Two-electron density-matrix bounds for singlet WO₂, (12e, 11o)

The model geometry, chosen for the singlet, is C2v, with these bond lengths in Å: each W–O 1.70. Angle: O1–W–O2 103°. H is the Coulomb Hamiltonian of 12 electrons in the 11 natural orbitals of a ¹A₁ CASSCF/def2-SVP (core potential on W) solution, with 9 inner orbitals (4 a₁, 1 b₁, 4 b₂) kept full. This finite model is defined by its integrals in double precision, and its lower bounds say nothing about the continuum.

Orbitals (C2v labels; main atomic weights):
1 (a₁): on W; W 6s 47%, W 5d 39%
2 (a₁): π(W–O); O 2p 72%, W 5d 27%
3 (b₂): σ(W–O); O 2p 67%, W 5d 31%
4 (a₁): mixed; O 2p 77%, W 5d 20%
5 (a₂): π(W–O); O 2p 67%, W 5d 32%
6 (b₁): π(W–O); O 2p 74%, W 5d 25%
7 (a₂): π*(W–O); W 5d 65%, O 2p 31%
8 (b₁): π*(W–O); W 5d 64%, O 2p 24%, non-valence 12%
9 (b₂): σ*(W–O); W 5d 52%, O 2p 30%, non-valence 11%
10 (a₁): π*(W–O); W 5d 52%, O 2p 22%, non-valence 14%
11 (a₁): π*(W–O); W 5d 47%, O 2p 20%, non-valence 12%

The determinant Φ with occupations |22222200000⟩ lies at −215.9170 hartree. E is H's lowest singlet eigenvalue, in millihartree (mEh) from there, and −E will be called the correlation energy. How closely does each positivity condition bound E, and what does it forbid?

Energy bounds are rounded outwards (lower ones down, upper ones up). The gaps and percentages that follow come from the printed numbers, and are rounded down where marked ≥.

⟨H⟩ is linear in the one- and two-electron density matrices (the moments), so its minimum under conditions that every state obeys is a lower bound, here certified in interval arithmetic. The minimizing moments are called the optimum. With annihilators a, occupations n = a†a and their total N, ⟨B†B⟩ ≥ 0 for any linear combination B of monomials aa (D), a†a† (Q) or a†a (G). For aaa (T1) or a†aa (T2), the three-electron terms cancel in ⟨B†B + BB†⟩ ≥ 0. The moments are spin-invariant, and obey the sum rules ⟨X(N − 12)⟩ = ⟨XS_z⟩ = 0 for X = 1 or a†a. So the 12 electrons form 21 singlet and 45 triplet pairs, and the 10 holes 15 and 30. The 1,045 distinct moments fill blocks of these sizes.
operators | A₁ | A₂ | B₁ | B₂
D, Q, spin 0 | 24 | 14 | 14 | 14
D, Q, spin 1 | 13 | 14 | 14 | 14
G, spin 0 | 37 | 28 | 28 | 28
G, spin 1 | 37 | 28 | 28 | 28
T1, spin 1/2 | 116 | 108 | 108 | 108
T1, spin 3/2 | 33 | 44 | 44 | 44
T2, spin 1/2 | 353 | 326 | 326 | 326
T2, spin 3/2 | 149 | 152 | 152 | 152

H couples Φ by V = 168 mEh to a function with occupations |22221111000⟩ that lies Δ = 1148 above it, so those two alone reach about Δ/2 − √(V² + Δ²/4) = −24. Full CI (15,456 ¹A₁ functions) gives a state Ψ with the leading weights |22222200000⟩ 0.873, |22221111000⟩ 0.016, |22112200110⟩ 0.0092, |22212101010⟩ 0.0060, |22212110100⟩ 0.0059, |22220220000⟩ 0.0056 and occupations 1.996, 1.974, 1.949, 1.945, 1.933, 1.931, 0.072, 0.067, 0.056, 0.053, 0.024. Ψ proves E ≤ −219.63 and is numerically exact, so a lower bound's gap to that is its own slack. Among cheaper upper bounds, CISD (139 functions) gives −193, CISDT (895 functions) gives −198 and CISDTQ (3,463 functions) gives −217.1.

In the ladder, Pauli caps each spin orbital at one electron. An eigenvalue is the least value of a condition's mean square over B with coefficients of norm 1, and the last column has those below −10⁻⁵ of the next two conditions, at each optimum.
conditions | E ≥ | gap | gap over −E | seconds | eigenvalues
D | −12979 | 12759.37 | 5809% | 0.6 | Q −5.0, G −30
D+Pauli | −10215 | 9995.37 | 4551% | 0.5 | Q −1.0, G −10
DQ | −1822 | 1602.37 | 730% | 0.7 | G −4.0, T1 −0.50
DG | −247.9 | 28.27 | 13% | 0.9 | Q −0.052, T1 −0.043
DQG | −238.37 | 18.74 | 8.5% | 1.0 | T1 −0.0099, T2 −0.015
DQG+T1 | −231.10 | 11.47 | 5.2% | 2.9 | T2 −0.0050
DQG+T2 | −221.71 | 2.08 | 0.95% | 19 | –
DQG+T1+T2 | −221.71 | 2.08 | 0.95% | 18 | –

D alone lets orbital 4 [mixed] hold 4.70 electrons, and Pauli closes 22% of the D gap.

The D+Pauli optimum violates Q, for example on orbitals 1 [on W] and 4 [mixed]. For B = a†₁↑a†₄↑, B†B = (1−n₁↑)(1−n₄↑) = 1 − n₁↑ − n₄↑ + n₁↑n₄↑ has the rounded mean 0.000 in Ψ, but −0.689 in that optimum. In all, Q closes 84% of the D+Pauli gap. Imposing this inequality alone gives E ≥ −9944, or 3.2% of the gain from Q. All of Q on these 2 orbitals gives E ≥ −9917, or 3.6% of that gain.

The DQ optimum violates G, for example on orbitals 3 [σ(W–O)], 4 [mixed] and 5, 6 [π(W–O)]. Take B₁ = a†₄↑a₆↓ and B₂ = a†₃↑a₅↓.
rounded mean of | Ψ | DQ
B₁†B₁ = (1−n₄↑)n₆↓ = n₆↓ − n₄↑n₆↓ | 0.022 | −0.117
B₂†B₂ = (1−n₃↑)n₅↓ = n₅↓ − n₃↑n₅↓ | 0.021 | −0.236
B₁†B₂ = a†₆↓a₄↑a†₃↑a₅↓ = −a†₃↑a†₆↓a₅↓a₄↑ | 0.004 | −1.158
The last column's −0.236 for B₂ is already impossible, and the cross term makes it worse. For B = B₁ + B₂, ⟨B†B⟩ = −0.117 − 0.236 − 2×1.158 = −2.669, against 0.051 in Ψ. In all, G closes 99% of the DQ gap. Imposing this 2×2 block alone gives E ≥ −1803, or 1.2% of the gain from G. All of G on these 4 orbitals gives E ≥ −1798, or 1.5% of that gain.

The DG optimum violates Q, for example on orbitals 1 [on W], 6 [π(W–O)] and 8 [π*(W–O)]. Take B₁ = a†₈↑a†₈↓, B₂ = a†₆↑a†₆↓ and B₃ = a†₁↑a†₁↓.
rounded mean of | Ψ | DG
B₁†B₁ = (1−n₈↑)(1−n₈↓) = 1 − n₈↑ − n₈↓ + n₈↑n₈↓ | 0.944 | 0.945
B₂†B₂ = (1−n₆↑)(1−n₆↓) = 1 − n₆↑ − n₆↓ + n₆↑n₆↓ | 0.011 | 0.015
B₃†B₃ = (1−n₁↑)(1−n₁↓) = 1 − n₁↑ − n₁↓ + n₁↑n₁↓ | 0.001 | 0.006
B₁†B₂ = a₈↓a₈↑a†₆↑a†₆↓ = a†₆↑a†₆↓a₈↓a₈↑ | −0.073 | −0.099
B₁†B₃ = a₈↓a₈↑a†₁↑a†₁↓ = a†₁↑a†₁↓a₈↓a₈↑ | −0.020 | −0.077
B₂†B₃ = a₆↓a₆↑a†₁↑a†₁↓ = a†₁↑a†₁↓a₆↓a₆↑ | 0.003 | −0.001
For B = B₁ + 4B₂ + 5B₃, the last column gives ⟨B†B⟩ = 0.945 + 16×0.015 + 25×0.006 − 8×0.099 − 10×0.077 − 40×0.001 = −0.267, against 0.481 in Ψ. In all, Q closes 34% of the DG gap. Imposing this 3×3 block alone gains next to nothing. All of Q on these 3 orbitals gains next to nothing.

The DQG optimum violates T1, for example on orbitals 1 [on W], 3 [σ(W–O)], 4 [mixed], 5, 6 [π(W–O)] and 8, 10 [π*(W–O)]. Take B₁ = a₅↑a₃↑a₁↓, B₂ = a₆↑a₄↑a₁↓ and B₃ = a₁₀↑a₈↑a₁↓ (braces are anticommutators).
rounded mean of | Ψ | DQG
{B₁†, B₁} = n₁↓n₃↑n₅↑ + (1−n₁↓)(1−n₃↑)(1−n₅↑) = 1 − n₁↓ − n₃↑ − n₅↑ + n₁↓n₃↑ + n₁↓n₅↑ + n₃↑n₅↑ | 0.9425 | 0.9422
{B₂†, B₂} = n₁↓n₄↑n₆↑ + (1−n₁↓)(1−n₄↑)(1−n₆↑) | 0.9399 | 0.9353
{B₃†, B₃} = n₁↓n₈↑n₁₀↑ + (1−n₁↓)(1−n₈↑)(1−n₁₀↑) | 0.0042 | 0.0027
{B₁†, B₂} = [n₁↓ + (1−n₁↓)]a†₃↑a†₅↑a₆↑a₄↑ = a†₃↑a†₅↑a₆↑a₄↑ | −0.0024 | −0.0015
{B₁†, B₃} = [n₁↓ + (1−n₁↓)]a†₃↑a†₅↑a₁₀↑a₈↑ = a†₃↑a†₅↑a₁₀↑a₈↑ | −0.0294 | −0.0353
{B₂†, B₃} = [n₁↓ + (1−n₁↓)]a†₄↑a†₆↑a₁₀↑a₈↑ = a†₄↑a†₆↑a₁₀↑a₈↑ | 0.0336 | 0.0545
For B = B₁ − B₂ + 16B₃, the last column gives ⟨B†B + BB†⟩ = 0.9422 + 0.9353 + 256×0.0027 + 2×0.0015 − 32×0.0353 − 32×0.0545 = −0.3019, against 0.9464 in Ψ. In all, T1 closes 39% of the DQG gap. Imposing this 3×3 block alone gains next to nothing. All of T1 on these 7 orbitals gives E ≥ −238.23, or 1.9% of the gain from T1.

The DQG optimum violates T2, for example on orbitals 2 [π(W–O)] and 8, 11 [π*(W–O)]. For B = a†₈↓a₁₁↑a₂↑, {B†, B} = n₂↑(1−n₈↓)n₁₁↑ + (1−n₂↑)n₈↓(1−n₁₁↑) = n₈↓ − n₂↑n₈↓ + n₂↑n₁₁↑ − n₈↓n₁₁↑ has the mean 0.0015 in Ψ, but −0.0013 in that optimum. In all, T2 closes 89% of the DQG gap. Imposing this inequality alone gains next to nothing. All of T2 on these 3 orbitals gives E ≥ −238.35, or 0.1% of the gain from T2.

The DQG+T1 optimum violates T2, for example on orbitals 1 [on W] and 2 [π(W–O)]. Take B₁ = n₁↑a₂↑, B₂ = n₁↓a₂↑ and B₃ = a†₁↓a₂↓a₁↑.
rounded mean of | Ψ | DQG+T1
{B₁†, B₁} = n₁↑n₂↑ + n₁↑(1−n₂↑) = n₁↑ | 0.99799 | 0.99540
{B₂†, B₂} = n₁↓n₂↑ + n₁↓(1−n₂↑) | 0.99799 | 0.99540
{B₃†, B₃} = n₁↑(1−n₁↓)n₂↓ + (1−n₁↑)n₁↓(1−n₂↓) | 0.00084 | 0.00013
{B₁†, B₂} = n₁↑n₁↓n₂↑ + n₁↑n₁↓(1−n₂↑) = n₁↑n₁↓ | 0.99723 | 0.99474
{B₁†, B₃} = −a†₁↓a₂↓a₁↑a†₁↑a†₂↑a₁↑ = a†₁↓a†₂↑a₂↓a₁↑ | −0.00008 | 0.00053
{B₂†, B₃} = −a†₁↓a†₂↑a₁↓a†₁↓a₂↓a₁↑ = −a†₁↓a†₂↑a₂↓a₁↑ | 0.00008 | −0.00053
For B = B₁ − B₂ − 2B₃, the last column gives ⟨B†B + BB†⟩ = 0.99540 + 0.99540 + 4×0.00013 − 2×0.99474 − 4×0.00053 − 4×0.00053 = −0.00240, against 0.00552 in Ψ. In all, T2 closes 82% of the DQG+T1 gap. Imposing this 3×3 block alone gains next to nothing. All of T2 on these 2 orbitals gains next to nothing.

The optima's moments, here and above, are uncertified. In this selection, n with no arrow counts both spins, and S is an orbital's spin.
rounded mean of | Ψ | DQG+T1+T2 | DQG+T1 | DQG | DQ
n₁ | 1.996 | 1.996 | 1.991 | 1.985 | 1.828
n₂ | 1.974 | 1.974 | 1.972 | 1.971 | 1.043
n₃ | 1.949 | 1.947 | 1.943 | 1.943 | 1.002
n₄ | 1.945 | 1.942 | 1.937 | 1.936 | 1.029
n₅ | 1.933 | 1.931 | 1.926 | 1.923 | 1.001
n₆ | 1.931 | 1.929 | 1.923 | 1.921 | 1.001
n₇ | 0.072 | 0.074 | 0.082 | 0.086 | 0.999
n₈ | 0.067 | 0.068 | 0.075 | 0.079 | 0.999
n₉ | 0.056 | 0.058 | 0.060 | 0.060 | 0.999
n₁₀ | 0.053 | 0.055 | 0.062 | 0.064 | 1.017
n₁₁ | 0.024 | 0.025 | 0.029 | 0.031 | 1.081
a†₇↑a†₇↓a₅↓a₅↑ | −0.077 | −0.078 | −0.086 | −0.103 | −0.031
a†₈↑a†₈↓a₆↓a₆↑ | −0.073 | −0.074 | −0.081 | −0.097 | −0.017
a†₇↑a†₇↓a₆↓a₆↑ | −0.064 | −0.064 | −0.065 | −0.060 | 0.019
S₇·S₈ | −0.014 | −0.015 | −0.014 | −0.013 | 0.000
S₅·S₆ | −0.014 | −0.014 | −0.013 | −0.011 | 0.000

So −221.71 ≤ E ≤ −219.63. CISD provably holds at least 193/238.37 ≥ 80.9% of the correlation energy by DQG, and 193/221.71 ≥ 87.0% by DQG+T1+T2.